Lower bounds from spin-reflection positivity for an 11-site piece of the triangular lattice in the attractive Hubbard model

The sites, with one orbital each, lie on a triangular grid:

   1           2
 3   4   5   6   7
   8   9  10
        11

The 18 nearest-neighbour bonds are 3–4–5–6–7, 8–9–10–11, 1–3, 1–4, 2–6, 2–7, 3–8, 4–8, 4–9, 5–9, 5–10, 6–10 and 9–11. The Hamiltonian is H = −t Σ hᵢⱼ + U Σ nᵢ↑nᵢ↓, where hᵢⱼ = Σσ (c†ᵢσ cⱼσ + h.c.) hops along a bond. Here t = −1 and U = −8, so energies are in units of |t|.

E(N) is the lowest energy of this finite lattice model with N electrons. We certify E(6) and its even neighbours.

Bounds are rounded outwards (lower ones down, upper ones up), unless marked ≈. Differences and percentages come from the printed numbers, and errors marked < are rounded up.

Every multiplet of 6 electrons has a state with three of each spin. Its amplitudes form a 165×165 matrix W, indexed by the up and down occupations a and b. H acts as L(W) = TW + WT + D∘W, where T is the one-body operator for three spinless fermions, ∘ multiplies entries and D(a, b) = −8a·b. So D is minus a Gram matrix.

Replacing a Hermitian W by |W| can't raise that term and changes no other, so some lowest state has W₀ ⪰ 0 (Lieb). If W ≻ 0 and L(W) ⪰ eW, then E(6) tr(W₀W) = tr(W₀L(W)) ≥ e tr(W₀W). This matrix form of Barta's bound needs only 165×165 factorizations for 27,225 amplitudes. The one-electron levels are −2.069, −1.851, −1.597, −1.327, −1, −0.511, 0.183, 0.350, 1.664, 2.433 and 3.725. W = 1 has L(W) = 2T − 24, so the lowest three give e ≈ 2×(−5.517) − 24 = −35.034. The best determinant found gives −26.71112 and a converged Lanczos vector −27.57671. Errors below are measured from the latter, as shares of the correlation energy between the two, 0.86559.

The matrix exp(−βT) is a number-projected BCS state, and multiplying its entries by exp(−gD), a Gutzwiller factor, keeps it positive. With tr W² = 1 and δ = 10⁻⁷ added to the diagonal, the largest e and the Rayleigh quotient bracket E(6) (a dash is below −100):

β | g = 0 | g = 0.05 | g = 0.1 | g = 0.2 | g = 0.3
0.1 | [−31.4, −26.2] | [−32.5, −25.7] | [−33.2, −25.2] | [−34.2, −24.5] | [−34.7, −24.2]
0.2 | [−29.0, −27.09] | [−30.5, −26.67] | [−31.7, −26.0] | [−33.4, −25.0] | [−34.3, −24.5]
0.3 | [−47, −27.00] | [−29.0, −27.12] | [−30.5, −26.62] | [−32.7, −25.4] | [−33.9, −24.6]
0.5 | [–, −25.8] | [−35.4, −27.17] | [−28.8, −27.17] | [−31.6, −25.9] | [−33.3, −24.9]
1 | [–, −23.3] | [−52, −26.1] | [−32.2, −27.18] | [−30.4, −26.5] | [−32.3, −25.3]
2 | [–, −21.3] | [−63, −24.6] | [−40, −26.4] | [−32.9, −26.69] | [−32.3, −25.5]

The best lower bound here, at β = 0.5 and g = 0.1, errs by 141%, and the best upper bound, at β = 1 and g = 0.1, by 46%. Lanczos vectors grown from W = 1 needn't be positive, so δ is tuned for their lower bounds.

steps | least eigenvalue of W | δ | E(6) ≥ | error | E(6) ≤ | error
4 | 9×10⁻⁴ | 0.03 | −29.01 | 166% | −27.195 | 44%
8 | −0.03 | 0.1 | −30.31 | 316% | −27.464 | 13%
12 | −0.003 | 0.01 | −30.07 | 288% | −27.546 | 3.5%
16 | 0.002 | 0.003 | −29.09 | 175% | −27.5702 | 0.75%
24 | 8×10⁻⁴ | 0.001 | −28.11 | 62% | −27.57645 | 0.030%
32 | 4×10⁻⁴ | 10⁻⁴ | −27.69 | 13% | −27.57669 | 0.0023%
48 | 2×10⁻⁴ | 10⁻⁵ | −27.5833 | 0.76% | −27.57671 | <0.002%

After 129 Lanczos steps, W's eigenvalues begin 0.489, 0.339, 0.255, 0.238 and 0.218. With δ = 10⁻⁹ it proves −27.57672 ≤ E(6) ≤ −27.57671, in 0.3 s. Other sectors go the same way.

N | size of W | free electrons | E(N) ≥ | E(N) ≤ | E(N) − E(N − 2)
2 | 11 | −4.138 | −9.4015 | −9.4014 | –
4 | 55 | −7.840 | −18.5961 | −18.5960 | [−9.1947, −9.1945]
6 | 165 | −11.034 | −27.5768 | −27.5767 | [−8.9808, −8.9806]
8 | 330 | −13.688 | −36.3256 | −36.3255 | [−8.7489, −8.7487]
10 | 462 | −15.688 | −44.8940 | −44.8939 | [−8.5685, −8.5683]

So at N = 6 the next pair costs 0.2317 to 0.2321 more than the last, against 0.540 for free electrons.